A screened interlayer exciton in a magnetic field

For layers 1 apart with screening length r₀ = 1, the attraction is modelled as v = ∫₀^∞ e^(−t) dt/√(r² + 1 + t²). In excitonic units the relative motion in the continuum plane has H = −½∇² + V, with V = −v + 0.00125r² for equal masses and zero pseudomomentum in a field B = 0.1. Enclose E, the lowest level with angular momentum m = 0.

Bounds are rounded outwards (lower ones down, upper ones up), and coefficients so as to lower each tangent and raise the parabola. Gaps and percentages come from the printed numbers.

Near 0, v ≈ 0.7546, and far out v ≈ 1/r − 1.5/r³. Since V ≥ −1/r, the Coulomb level with no nodes, n = 1/2, gives E ≥ −1²/(2·0.5²) = −2. V is convex in 1/r, so it lies above its tangent at r = 1.1, −0.3148 − 0.2686/r. Hence E ≥ −0.3148 − 0.2686²/(2·0.5²) ≥ −0.4591. V is concave in r², so it lies below the parabola −0.5526 + 0.03937r² that touches at r = 1.9. Its frequency is ω = √0.07874, so E ≤ −0.5526 + ω ≤ −0.2719.

The positive function ψ = (r + 1.7)^(1.7) exp(−r) has
  Hψ/ψ = V − 0.5 + 2.2/(r + 1.7) − 0.595/(r + 1.7)².
Interval arithmetic shows that this exceeds −0.351 everywhere, so by Barta's theorem E does too.
Some values, each from the unrounded v:
r | r·v | V | tangent | parabola | Hψ/ψ
0.05 | 0.0377 | −0.754 | −5.69 | −0.553 | −0.191
0.2 | 0.149 | −0.744 | −1.66 | −0.551 | −0.251
0.5 | 0.348 | −0.696 | −0.852 | −0.543 | −0.319
0.9 | 0.545 | −0.605 | −0.613 | −0.521 | −0.346
1 | 0.583 | −0.581 | −0.583 | −0.513 | −0.348
2 | 0.802 | −0.396 | −0.449 | −0.395 | −0.345
3 | 0.888 | −0.285 | −0.404 | −0.198 | −0.343
5 | 0.951 | −0.159 | −0.369 | 0.432 | −0.344
9 | 0.983 | −0.00795 | −0.345 | 2.64 | −0.308

Temple's E ≥ ⟨H⟩ − variance/(ρ − ⟨H⟩) needs a floor ρ under all but one level of m = 0. The tangent at r = 2.9, with n = 3/2, gives −0.029 − 0.7674²/(2·1.5²) ≥ −0.1599. That is used as ρ. The trial φ = (1 + 0.82r)exp(−0.82r) has Hφ = (0.6724 − 0.275684r)exp(−0.82r) + Vφ, so ⟨H⟩ ≈ 0.1120667 − 0.4577199 + 0.0061967 = −0.3394565, the first term being kinetic, with variance 9.426e-4. Subtracting 9.426e-4/0.1796 gives E ≥ −0.3448.

Lehmann's and Ritz's bounds from (1 + αr)exp(−αr), with a geometric sequence of α chosen afresh in each row. The moments (uncertified) are Ritz's, and the variance is that of the mixture with the highest Temple bound. Gaps are relative to the last ⟨v⟩.
functions | first α | ratio | ⟨r⟩ | ⟨v⟩ | variance | lower | upper | gap/⟨v⟩ | seconds, given the α
1 | 0.82 | – | 1.90 | 0.458 | 9.4e-4 | −0.3448 | −0.3394 | 0.012 | 0.1
2 | 0.88 | 2 | 1.84 | 0.463 | 1.1e-5 | −0.340179 | −0.340122 | 1.2e-4 | 0.02
3 | 0.88 | 1.3 | 1.83 | 0.464 | 7.1e-6 | −0.340185 | −0.340145 | 8.6e-5 | 0.03
5 | 1 | 1.2 | 1.82 | 0.464 | 5.0e-7 | −0.3401566 | −0.3401543 | 5.0e-6 | 0.05
8 | 0.5 | 1.3 | 1.82 | 0.464 | 7.9e-9 | −0.340154611 | −0.340154566 | 9.7e-8 | 0.06

So −0.340154611 ≤ E ≤ −0.340154566. Half of the variance comes from r < 0.29 with one function, and from r < 3.5 with 8. Relative to ⟨v⟩, the earlier lower bounds fall short of the best upper one by 358% (Coulomb), 26% (tangent) and 2.3% (Barta).

Some low levels:
m, level | tangent | parabola | lower | upper
0, 1 | −0.4591 | −0.2719 | −0.34016 | −0.34015
1, 1 | −0.1599 | −0.0871 | −0.12942 | −0.12941
0, 2 | −0.1599 | 0.0094 | −0.05719 | −0.05717
2, 1 | −0.0343 | 0.0094 | −0.01312 | −0.01311
1, 2 | −0.0343 | 0.0823 | 0.03039 | 0.03040
0, 3 | −0.0343 | 0.1465 | 0.08482 | 0.08486
So 2p lies at least 0.0722 below 2s.